Rydberg blockade on a 10-site patch of the triangular lattice, at detuning Δ = 4

10 atoms sit on a triangular grid of spacing 1 (dots are empty):
 .   1   .
   2   3   .
 4   5   6
   7   8   9
 .  10   .
A radius of 1.3 blockades 18 pairs: 1–2, 1–3, 2–3, 2–4, 2–5, 3–5, 3–6, 4–5, 4–7, 5–6, 5–7, 5–8, 6–8, 6–9, 7–8, 7–10, 8–9, 8–10. No such pair may be doubly excited. In units of half the Rabi frequency, H = −Σ σˣᵢ − Δk on the allowed configurations, where k counts excited atoms and Δ = 4. Bound the lowest energy E₀.

Bounds, including those on Hψ/ψ, ⟨k⟩ and the cliques' levels, are rounded outwards (lower ones down, upper ones up) unless marked ≈. Widths come from the printed bounds.

Keeping the blockade only inside the cliques {1,2,3}, {4,5,7}, {6,8,9}, {10} enlarges the space, which can only lower the energy. Each clique is then a superatom whose drive grows as √size, with lowest level −(4 + √(16 + 4×3))/2 > −4.646 and −(4 + √(16 + 4×1))/2 > −4.237, so E₀ ≥ −3×4.646 − 4.237 = −18.175.

Off-diagonal elements are ≤ 0, so E₀ ≥ min Hψ/ψ for any ψ > 0 (Barta). The N(k) configurations with k excitations leave at most F(k) atoms free to be excited. Take ψ = 1.8ᵏ. Then Hψ/ψ (last column) is lowest for an excited set that leaves the most free:
k | N | such a set | its free atoms | F | −k/1.8 − 4k − 1.8F ≥
0 | 1 | {} | {1…10} | 10 | −18
1 | 10 | {1} | {4…10} | 7 | −17.16
2 | 27 | {9,10} | {1…5} | 5 | −18.12
3 | 22 | {1,4,10} | {6,9} | 2 | −17.27
4 | 4 | {1,4,6,10} | {} | 0 | −18.23
So this ψ gives E₀ ≥ −18.23. From above, ψ = 5.1ᵏ weights the rows by N×26.01ᵏ, mostly k = 3 (17.3%) and k = 4 (81.9%). The unrounded weights give ⟨k⟩ ≥ 3.810, so E₀ ≤ −(4 + 2/5.1)⟨k⟩ ≤ −16.73.

Now let ψ be any function of k. Barta gives E₀ ≥ −17.91 if every ratio r(k) = ψ(k+1)/ψ(k) has F(k)r(k) ≤ 17.91 − 4k − k/r(k−1). Rounding each down:
  r(0) = 17.91/10 → 1.791
  r(1) = (17.91 − 4 − 1/1.791)/7 → 1.907
  r(2) = (17.91 − 8 − 2/1.907)/5 → 1.772
  r(3) = (17.91 − 12 − 3/1.772)/2 → 2.108
and finally 17.91 − 16 − 4/2.108 ≈ 0.012 ≥ 0. This is a tridiagonal eigenproblem with squared off-diagonals (k+1)F(k) = 10, 14, 15, 8. Rayleigh's upper bound replaces F(k) by its mean (k+1)N(k+1)/N(k), giving 10, 2²×27/10 ≈ 10.8, 3²×22/27 ≈ 7.33, 4²×4/22 ≈ 2.91.

Or each excited atom brings its own factor:
atoms | neighbours | factor | true occupation ≈
1 | 1: {2,3} | 2.51 | 0.77
9 | 9: {6,8} | 2.57 | 0.77
10 | 10: {7,8} | 3.63 | 0.95
4 | 4: {2,5,7} | 2.51 | 0.77
2 | 2: {1,3,4,5} | 0.37 | 0.0003
3 | 3: {1,2,5,6} | 1.79 | 0.16
6 | 6: {3,5,8,9} | 1.82 | 0.15
7 | 7: {4,5,8,10} | 0.43 | 0.0002
8 | 8: {5,6,7,9,10} | 0.21 | 0.0002
5 | 5: {2,3,4,6,7,8} | 1.79 | 0.16
Of the 64 configurations, none is worse than the first of these three:
  {3,4,8} excited, none free: −12 − 1/1.79 − 1/2.51 − 1/0.21 ≥ −17.719
  {10} excited, {1…6,9} free: −4 − 1/3.63 − 2×2.51 − 0.37 − 2×1.79 − 1.82 − 2.57 ≥ −17.636
  {9,10} excited, {1…5} free: −8 − 1/2.57 − 1/3.63 − 2×2.51 − 0.37 − 2×1.79 ≥ −17.635
So E₀ ≥ −17.719, against −18.23 with one factor.

Barta's and Rayleigh's bounds, each optimized separately, with parameters counted after symmetry and widths relative to the 1.3257 that driving provably gains below −16:
  ψ(k), from the two tridiagonal eigenvalues (4 parameters): [−17.9016, −16.7598], 86%
  a factor per excited atom (10 parameters): [−17.6224, −17.3003], 24%
  × a function of k (13 parameters): [−17.5339, −17.3006], 18%
  × a factor per free atom (20 parameters): [−17.3527, −17.3252], 2.1%
  × pair factors at distance 2 in the blockade graph (34 parameters, 0.1 s): [−17.3496, −17.3253], 1.8%
  eigenvector (all 64 configurations): [−17.3258, −17.3257]

With 34 parameters, the ψ found by minimizing ⟨H⟩ has min Hψ/ψ ≈ −18.95, while Barta's best ψ has ⟨H⟩ ≈ −17.3223.

Eigenvectors also give E₀ ≥ −16.4015 at Δ = 3.75 and −18.2575 at 4.25. By concavity in Δ, the ground state's ⟨k⟩ lies between 4(17.3257 − 16.4015) = 3.6968 and 4(18.2575 − 17.3257) = 3.7272. So a measurement finds one of the 4 maximum independent sets with probability ≥ ⟨k⟩ − 3 ≥ 0.6968 (numerically 0.74).